Casimir bounds for Cr₁₅ as a triangle between two hexagons

All 15 sites are Cr³⁺ (s = 3/2). H = Σ J Sᵢ·Sⱼ over 24 bonds (model values, cm⁻¹):
J = 16 on 1–2, 2–13, 3–4, 4–14, 5–6, 6–15, 7–8, 8–13, 9–10, 10–14, 11–12, 12–15
J = 12 on 1–3, 1–5, 3–5, 7–9, 7–11, 9–11
J = 4 on 1–6, 2–3, 4–5, 7–12, 8–9, 10–11
Bound E₀, the lowest of its 1.1×10⁹ energies, by splitting H into solvable pieces.

Bounds are rounded outwards (lower ones down, upper ones up). Gaps, the slack and its shares come from the printed numbers.

If H is a sum of pieces, E₀ is at least the sum of their lowest eigenvalues. S(A) sums the spins on the sites A, so S(A)² = Σ s(s+1) + 2Σ Sᵢ·Sⱼ. Two such spins of sizes a and b, coupled to c (written a ⊗ b → c), have S(A)·S(B) = [c(c+1) − a(a+1) − b(b+1)]/2. Images are under the 6 symmetries generated by (1 3 5)(2 4 6)(7 9 11)(8 10 12)(13 14 15) and (1 7)(2 8)(3 9)(4 10)(5 11)(6 12).

Minimizing each bond, E₀ ≥ −12×16×(3/2)×(3/2 + 1) − 6×12×(3/2)×(3/2 + 1) − 6×4×(3/2)×(3/2 + 1) = −1080. That would need S₁·S(2,3,5,6) = −4×3.75 = −15, below its minimum −10.5.

A star is a site with some of its neighbours. A linear program shares the couplings among stars:
  6 S₁·S(2,3,5) ≥ −6×(3/2)×(9/2 + 1) = −49.5 [6 images]
  4 S₂·S(1,3,13) ≥ −4×(3/2)×(9/2 + 1) = −33 [6 images]
  6 S₂·S(1,13) ≥ −6×(3/2)×(3 + 1) = −36; likewise S₄·S(3,14), S₆·S(5,15), S₈·S(7,13), S₁₀·S(9,14) and S₁₂·S(11,15)
  6 S₁₃·S(2,8) ≥ −6×(3/2)×(3 + 1) = −36; likewise S₁₄·S(4,10) and S₁₅·S(6,12)
Pairs in several pieces get their full J: 2×6 + 4 = 16 on 1–2, 2–13; 2×6 = 12 on 1–3 (and pairs equivalent by symmetry). So E₀ ≥ −6×49.5 − 6×33 − 6×36 − 3×36 = −819. No weights do better: ⟨Sᵢ·Sⱼ⟩ = −3 on 1–2, 2–13, 3–4, 4–14, 5–6, 6–15, 7–8, 8–13, 9–10, 10–14, 11–12, 12–15; −2.625 on 1–3, 1–5, 3–5, 7–9, 7–11, 9–11; −2.25 on 1–6, 2–3, 4–5, 7–12, 8–9, 10–11 obeys all such inequalities at this energy. But it makes S(1,2,3)² = 11.25 + 2×(−3 − 2.625 − 2.25) = −4.5, below its minimum 0.75.

Adding triangles:
  2 S(1,2,3)² ≥ 2×(1/2)×(3/2) = 1.5; likewise S(1,5,6)², S(3,4,5)², S(7,8,9)², S(7,11,12)² and S(9,10,11)²
  4 S(1,3,5)² ≥ 4×(1/2)×(3/2) = 3; likewise S(7,9,11)²
  12 S₂·S(1,13) ≥ −12×(3/2)×(3 + 1) = −72; likewise S₄·S(3,14), S₆·S(5,15), S₈·S(7,13), S₁₀·S(9,14) and S₁₂·S(11,15)
  4 S₁₃·S(2,8) ≥ −4×(3/2)×(3 + 1) = −24; likewise S₁₄·S(4,10) and S₁₅·S(6,12)
Pairs in several pieces get their full J: 12 + 4 = 16 on 1–2, 2–13; 8 + 4 = 12 on 1–3 (and pairs equivalent by symmetry). Subtract the squares' s(s+1) terms, 60×3.75 = 225. So E₀ ≥ 6×1.5 + 2×3 − 6×72 − 3×24 − 225 = −714. Bicliques such as S(1,3)·S(2,5) gain nothing.

S(A)², S(B)² and S(A)·S(B) commute, so mixed pieces are solvable too, bonded or not:
  1.7 S₁·S(2,3,5,6) + 0.325 S(2,3,5,6)² is least at 3/2 ⊗ 3 → 3/2: 1.7×(−6) + 0.325×12 = −6.3 [6 images]
  3.55 S₁·S(2,3,5) + 0.75 S(2,3,5)² is least at 3/2 ⊗ 7/2 → 2: 3.55×(−6.75) + 0.75×15.75 = −12.15 [6 images]
  −0.65 S(1,2)·S(4,5) + 0.525 S(1,2)² + 0.075 S(4,5)² is least at 1 ⊗ 3 → 4: −0.65×3 + 0.525×2 + 0.075×12 = 0 [6 images]
  9.05 S₂·S(1,13) ≥ −9.05×(3/2)×(3 + 1) = −54.3; likewise S₄·S(3,14), S₆·S(5,15), S₈·S(7,13), S₁₀·S(9,14) and S₁₂·S(11,15)
  6.95 S₁₃·S(2,8) ≥ −6.95×(3/2)×(3 + 1) = −41.7; likewise S₁₄·S(4,10) and S₁₅·S(6,12)
  −1.5 S₁·S₄ ≥ −1.5×(3/2)×(3/2) = −3.375; likewise S₂·S₅, S₃·S₆, S₇·S₁₀, S₈·S₁₁ and S₉·S₁₂
Pairs in several pieces get their full J: 9.05 + 3.55 + 1.7 + 1.05 + 0.65 = 16 on 1–2; 2×3.55 + 2×1.7 + 1.5 + 0.65 − 0.65 = 12 on 1–3; 1.5 + 2×0.65 − 2×0.65 − 1.5 = 0 on 1–4; 1.7 + 1.5 + 0.65 + 0.15 = 4 on 1–6; 0.65 − 0.65 = 0 on 2–4; 9.05 + 6.95 = 16 on 2–13 (and pairs equivalent by symmetry). Subtract the squares' s(s+1) terms, 28.5×3.75 = 106.875. So E₀ ≥ −6×6.3 − 6×12.15 − 6×54.3 − 3×41.7 − 6×3.375 − 106.875 = −688.725.

Any state's mean energy bounds E₀ from above. A collinear state with 2, 3, 6, 8, 9, 12, 14 down frustrates 1–5, 2–3, 4–5, 7–11, 8–9, 10–11 and gives −12×36 − 4×27 − 2×9 + 4×9 + 2×27 = −468. In a coupled state Sᵢ acts as gᵢS(A) (projection theorem), with g = 1 at first. Joining A to B adds the energy K times the product S(A)·S(B), where K = Σ J gᵢgⱼ over the bonds between them:
  Align S(7,13) to 3: g = 1/2.
  Align S(9,14) to 3: g = 1/2.
  Align S(11,15) to 3: g = 1/2.
  S(11,15) with S₁₂, 3 ⊗ 3/2 → 3/2: product (3.75 − 12 − 3.75)/2 = −6, K = 2×16×(1/2) = 16, energy −96; g scales by (12 − 6)/3.75 = 8/5 and −3/5.
  S₅ with S(11,12,15), 3/2 ⊗ 3/2 → 3: product (12 − 3.75 − 3.75)/2 = 2.25, K = 0, energy 0; g scales by 1/2 and 1/2.
  S(5,11,12,15) with S₆, 3 ⊗ 3/2 → 3/2: product (3.75 − 12 − 3.75)/2 = −6, K = 16×(1/2) + 16×(2/5) = 14.4, energy −86.4; g scales by (12 − 6)/3.75 = 8/5 and −3/5.
  S(9,14) with S₁₀, 3 ⊗ 3/2 → 3/2: product (3.75 − 12 − 3.75)/2 = −6, K = 2×16×(1/2) = 16, energy −96; g scales by (12 − 6)/3.75 = 8/5 and −3/5.
  S₃ with S(9,10,14), 3/2 ⊗ 3/2 → 3: product (12 − 3.75 − 3.75)/2 = 2.25, K = 0, energy 0; g scales by 1/2 and 1/2.
  S(3,9,10,14) with S₄, 3 ⊗ 3/2 → 3/2: product (3.75 − 12 − 3.75)/2 = −6, K = 16×(1/2) + 16×(2/5) = 14.4, energy −86.4; g scales by (12 − 6)/3.75 = 8/5 and −3/5.
  S(3,4,9,10,14) with S(5,6,11,12,15), 3/2 ⊗ 3/2 → 2: product (6 − 3.75 − 3.75)/2 = −0.75, K = 12×(4/5)×(4/5) + 4×(−3/5)×(4/5) + 12×(16/25)×(16/25) + 4×(−12/25)×(16/25) = 9.4464, energy −7.0848; g scales by 1/2 and 1/2.
  S(7,13) with S₈, 3 ⊗ 3/2 → 3/2: product (3.75 − 12 − 3.75)/2 = −6, K = 2×16×(1/2) = 16, energy −96; g scales by (12 − 6)/3.75 = 8/5 and −3/5.
  S₁ with S(7,8,13), 3/2 ⊗ 3/2 → 3: product (12 − 3.75 − 3.75)/2 = 2.25, K = 0, energy 0; g scales by 1/2 and 1/2.
  S(1,7,8,13) with S₂, 3 ⊗ 3/2 → 3/2: product (3.75 − 12 − 3.75)/2 = −6, K = 16×(1/2) + 16×(2/5) = 14.4, energy −86.4; g scales by (12 − 6)/3.75 = 8/5 and −3/5.
  S(1,2,7,8,13) with S(3,4,5,6,9,10,11,12,14,15), 3/2 ⊗ 2 → 1/2: product (0.75 − 3.75 − 6)/2 = −4.5, K = 2×12×(2/5)×(4/5) + 4×(−3/10)×(4/5) + 4×(−3/5)×(2/5) + 2×12×(8/25)×(16/25) + 4×(−6/25)×(16/25) + 4×(−12/25)×(8/25) = 9.4464, energy −42.5088.
So E₀ ≤ −3×96 − 3×86.4 − 7.0848 − 42.5088 = −596.7936, with S = 1/2.

method | certified E₀ | relative gap to −629.16
24 bonds | ≥ −1080.00 | 72%
+ 93 stars | ≥ −819.00 | 30%
+ 8 triangles | ≥ −714.00 | 13%
+ 6 bicliques | ≥ −714.00 | 13%
33 pieces as above | ≥ −688.73 | 9.5%
best mixed pieces found on pairs, ≤ 6 connected sites, stars or bicliques (0.2 s) | ≥ −688.42 | 9.4%
SDP, ⟨O†O⟩ ≥ 0 for O linear in the spins (19 moments, <0.1 s) | ≥ −819.50 | 30%
SDP, O quadratic (962 moments, 4 s) | ≥ −640.92 | 1.9%
collinear | ≤ −468.00 | 26%
coupled | ≤ −596.79 | 5.1%
matrix-product state (80 multiplets kept, S = 1/2, 5 s) | ≤ −629.16 | 0

Uncertified ⟨Sᵢ·Sⱼ⟩, averaged over images, in the matrix-product state (coupled state in brackets): −2.88 (−3.00) on 1–2, −1.33 (−0.92) on 1–3, 0.60 (0.69) on 1–6, −2.83 (−2.70) on 2–13. The last split's slack, −629.16 + 688.725 = 59.565, divides among its pieces by how far their means in that state (from unrounded correlations) exceed their minima:
piece | mean | minimum | share with images
9.05 S₂·S(1,13) | −51.66 | −54.3 | 27%
3.55 S₁·S(2,3,5) + 0.75 S(2,3,5)² | −10.53 | −12.15 | 16%
−1.5 S₁·S₄ | −1.78 | −3.375 | 16%
1.7 S₁·S(2,3,5,6) + 0.325 S(2,3,5,6)² | −4.8 | −6.3 | 15%
−0.65 S(1,2)·S(4,5) + 0.525 S(1,2)² + 0.075 S(4,5)² | 1.37 | 0 | 14%
6.95 S₁₃·S(2,8) | −39.3 | −41.7 | 12%